The vorticity at which a superconducting disc nucleates in a uniform field

The linearized Ginzburg–Landau operator H = (−i∇ − A)² + 4r² acts on the continuum disc r < 1, with ∂ψ/∂r = −½ψ at r = 1. The field is B = 4, plus a line of 2/3 flux quanta at the centre, where ψ vanishes, so A_φ = (2/3)/r + 2r. Which angular factor e^(imφ) has the lowest level E, and what is E?

Bounds, including those on the potential, are rounded outwards (lower ones down, upper ones up). Gaps come from the printed numbers.

The enclosed flux is Φ = 2/3 + 2r² quanta, and sector m has the potential (m − Φ)²/r² + 4r². Since 2/3 ≤ Φ ≤ 8/3, any m < 0 or m > 3 has a higher potential everywhere than the nearer of those two, and can't be lowest. Put x = r² and write the radial function as r^|m − 2/3| f(x). For f > 0 obeying the boundary conditions, a sector's lowest level lies within the range of Hf/f (Barta). When its numerator and denominator are expanded in x^j(1 − x)^(n − j), with n the larger degree, Hf/f is a weighted mean of the ratios of their coefficients. Numerical solutions suggest separating the sectors at 5.3.

The potential alone exceeds 6.4 for m = 0.

m = 1: Hf = [−12x f″ − 16f′ − (4 − 24x)f]/3, with f′(1) = −(5/12)f(1).
  f = 24 − 20x + 9x² − x³, f′ = −20 + 18x − 3x²,
  Hf/f = (224 + 152x − 396x² + 220x³ − 24x⁴)/(72 − 60x + 27x² − 3x³).
The ratios are 224/72 ≈ 3.11, 1048/228 ≈ 4.60, 1404/279 ≈ 5.03, 780/159 ≈ 4.91, 176/36 ≈ 4.89, all below 5.3.

m = 2: Hf = [−12x f″ − 28f′ − (16 − 24x)f]/3, with f′(1) = −(11/12)f(1).
  f = 35 − 40x + 22x² − 5x³, f′ = −40 + 44x − 15x²,
  Hf/f = (560 − 280x − 532x² + 608x³ − 120x⁴)/(105 − 120x + 66x² − 15x³).
The ratios are 560/105 ≈ 5.33, 1960/300 ≈ 6.53, 1988/336 ≈ 5.92, 944/177 ≈ 5.33, 236/36 ≈ 6.56, all above 5.3.

m = 3: Hf = [−12x f″ − 40f′ − (28 − 24x)f]/3, with f′(1) = −(17/12)f(1).
  f = 43 − 48x + 20x² − 3x³, f′ = −48 + 40x − 9x²,
  Hf/f = (716 + 296x − 1136x² + 564x³ − 72x⁴)/(129 − 144x + 60x² − 9x³).
The ratios are 716/129 ≈ 5.55, 3160/372 ≈ 8.49, 4048/402 ≈ 10.07, 2044/195 ≈ 10.48, 368/36 ≈ 10.22, all above 5.3.

So the ground state has m = 1. Polynomials fitted to flatten Hf/f about the numerical energies, checked exactly, for it and for m = 2, which lies about 1.57 higher:
degree | E ≥ | E ≤ | m = 2 level ≥ | ≤ | E's gap/splitting | seconds
3 | 4.18 | 4.55 | 5.67 | 6.20 | 0.24 | 0.01
4 | 4.374 | 4.408 | 5.935 | 5.991 | 0.022 | 0.02
6 | 4.39256 | 4.39277 | 5.96364 | 5.96394 | 1.3e-4 | 0.02
8 | 4.39266669 | 4.39266725 | 5.96379193 | 5.96379272 | 3.6e-7 | 0.03

The candidate sectors' lowest levels are about 10.047 (m = 0), 4.393 (m = 1), 5.964 (m = 2) and 9.537 (m = 3).

The lowest sector as B is scaled, with the flux line fixed:
factor | m | lower | upper
0.3 | 1 | 3.6349 | 3.6350
0.55 | 1 | 3.7063 | 3.7064
0.85 | 1 | 4.0887 | 4.0888
1 | 1 | 4.3926 | 4.3927
1.1 | 1 | 4.6337 | 4.6338